Stretching zero-point energy of propioloyl chloride

Consider the 5 bonds of propioloyl chloride (SMILES C#CC(=O)Cl), leaving out all other motion: 1 is C–C (1.440 Å, a = 1.89 Å⁻¹); 2 is C–C (1.212 Å, a = 1.89 Å⁻¹); 3 is C–O (1.190 Å, a = 2.27 Å⁻¹); 4 is C–Cl (1.794 Å, a = 1.76 Å⁻¹); 5 is C–H (1.075 Å, a = 1.87 Å⁻¹). With Δrᵢ a bond's extension and aᵢ its Morse parameter, let xᵢ = aᵢΔrᵢ ∈ ℝ, pᵢ = −i∂/∂xᵢ and yᵢ = 1 − exp(−xᵢ). Wilson's kinetic matrix and B3LYP/def2-SVP force constants, rounded and without couplings under 0.4%, give symmetric matrices g and f. In cm⁻¹, H = p·gp + y·fy, with

p·gp = 10(p₁² + p₂²) + 12.7p₃² + 5.84p₄² + 63.4p₅² − 10p₁p₂ − 7.2p₁p₃ − 3.4p₁p₄ − 9.9p₂p₅ − 5.9p₃p₄,
y·fy = 40000y₁² + 120000y₂² + 71700y₃² + 22300y₄² + 46000y₅² + 3000y₁y₂ + 11000y₁y₃ + 7600y₁y₄ − 1400y₂y₃ − 1600y₂y₅ + 13000y₃y₄.

Bound its lowest eigenvalue E. All claims are about this model, not about experiment.

Bounds, including any figure marked "at least", are rounded outwards (lower ones down, upper ones up); within lower bounds, ε and d·η/2 are rounded up. The percentages below come from the printed numbers.

Uncoupled, each bond would be a Morse oscillator with energy √(gᵢᵢfᵢᵢ) − gᵢᵢ/4, in all 629.956 + 1092.945 + 951.073 + 359.417 + 1691.897 = 4725.288. Since |2gᵢⱼpᵢpⱼ| ≤ ε(gᵢᵢpᵢ² + gⱼⱼpⱼ²) for ε = |gᵢⱼ|/√(gᵢᵢgⱼⱼ), and likewise for f, paying for the cross terms leaves the shares (−0.043, 0.303, 0.337, 0.434, 0.803) of the gᵢᵢ and (0.747, 0.959, 0.726, 0.709, 0.989) of the fᵢᵢ. With a share that is negative, this way of separating the bonds gives no useful bound.

Completing a square with any vector field F(x) gives p·gp ≥ div F − F·g⁻¹F. Take F = N(y − η) for a matrix N with diagonal d, so that div F = Σdᵢ(1 − yᵢ), and put η = f⁻¹d/2. What remains is a quadratic form, and

E ≥ tr N − d·η/2 whenever f − Nᵀg⁻¹N ⪰ 0.

For N = diag(235.8, 580.3, 616.6, 199.4, 1519.1) that matrix has the pivots 29200, 62000, 19900, 10500, 1.83, and E ≥ 3151.2 − 15.05. The choice N = √(gf) makes the matrix vanish. Its trace is half the sum of the harmonic frequencies 590.7, 974.0, 1893.5, 2220.3, 3467.6, which before their rounding is at least 4573.05. It has d = (558.53, 1064.46, 928.60, 318.52, 1702.95) and η = (0.00560, 0.00452, 0.00568, 0.00453, 0.0186), whose unrounded values give d·η/2 ≤ 23.16.

From above, take the product of exp(−bᵢ(1 − mᵢ)xᵢ + bᵢyᵢ), with b = (63.25, 109.5, 75.14, 61.79, 26.94) and means ⟨y⟩ = m = (0.00644, 0.00464, 0.00572, 0.00533, 0.0186). Its energy is 2351.16 (kinetic) + 2351.31 (variances) + 24.11 (m·fm). Ritz's method multiplies it by polynomials in y. Each distance below is to the best opposite bound, 4549.89 or 4550.38, relative to the anharmonic correction 23.16.

method | bound | distance | time
N diagonal | ≥ 3136.15 | 6110% | 20 ms
N on bonds that meet (15 entries) | ≥ 4503.3 | 203% | 30 ms
N full (25 entries) | ≥ 4549.89 | 2.1% | 10 ms
degree 0 (1 function) | ≤ 4726.6 | 763% | 30 ms
degree 2 (21 functions) | ≤ 4573.8 | 103% | 30 ms
degree 4 (126 functions) | ≤ 4554.1 | 18% | 40 ms
degree 6 (462 functions) | ≤ 4551.1 | 5.2% | 70 ms
degree 8 (1287 functions) | ≤ 4550.49 | 2.6% | 70 ms
degree 12 (6188 functions) | ≤ 4550.38 | 2.1% | 300 ms

So 4549.89 ≤ E ≤ 4550.38 for propioloyl chloride, and the uncoupled value is too high by at least 170.

Forcing some entries of N to zero, and maximizing its trace again, shows what the 5 kinds of pair with the largest |NᵢⱼNⱼᵢ| are worth; the loss is the fall in the lower bound. Couplings are relative to the geometric mean of the diagonal, and the correlation of the y's is the Ritz state's.

pairs | bonds | in g | in f | correlation | loss
(1,2) | C–C, C–C | −0.500 | 0.022 | −0.280 | 400
(2,5) | C–C, C–H | −0.197 | −0.011 | −0.094 | 250
(1,3) | C–C, C–O | −0.319 | 0.103 | −0.212 | 170
(1,4) | C–C, C–Cl | −0.222 | 0.127 | −0.205 | 90
(2,3) | C–C, C–O | 0 | −0.008 | −0.003 | 19

For other masses, recalculate the full N, and the Ritz value at degree 12 with b and m adapted to the new g. A deuteron on bond 5 makes g₅₅ = 34.18 and 4093.29 ≤ E ≤ 4093.81.

Gaps and ratios use the printed bounds unless stated. Intermediate decimals and uncertified values are each rounded from full precision. The final lower bound is that of the full N, kept to eight decimals.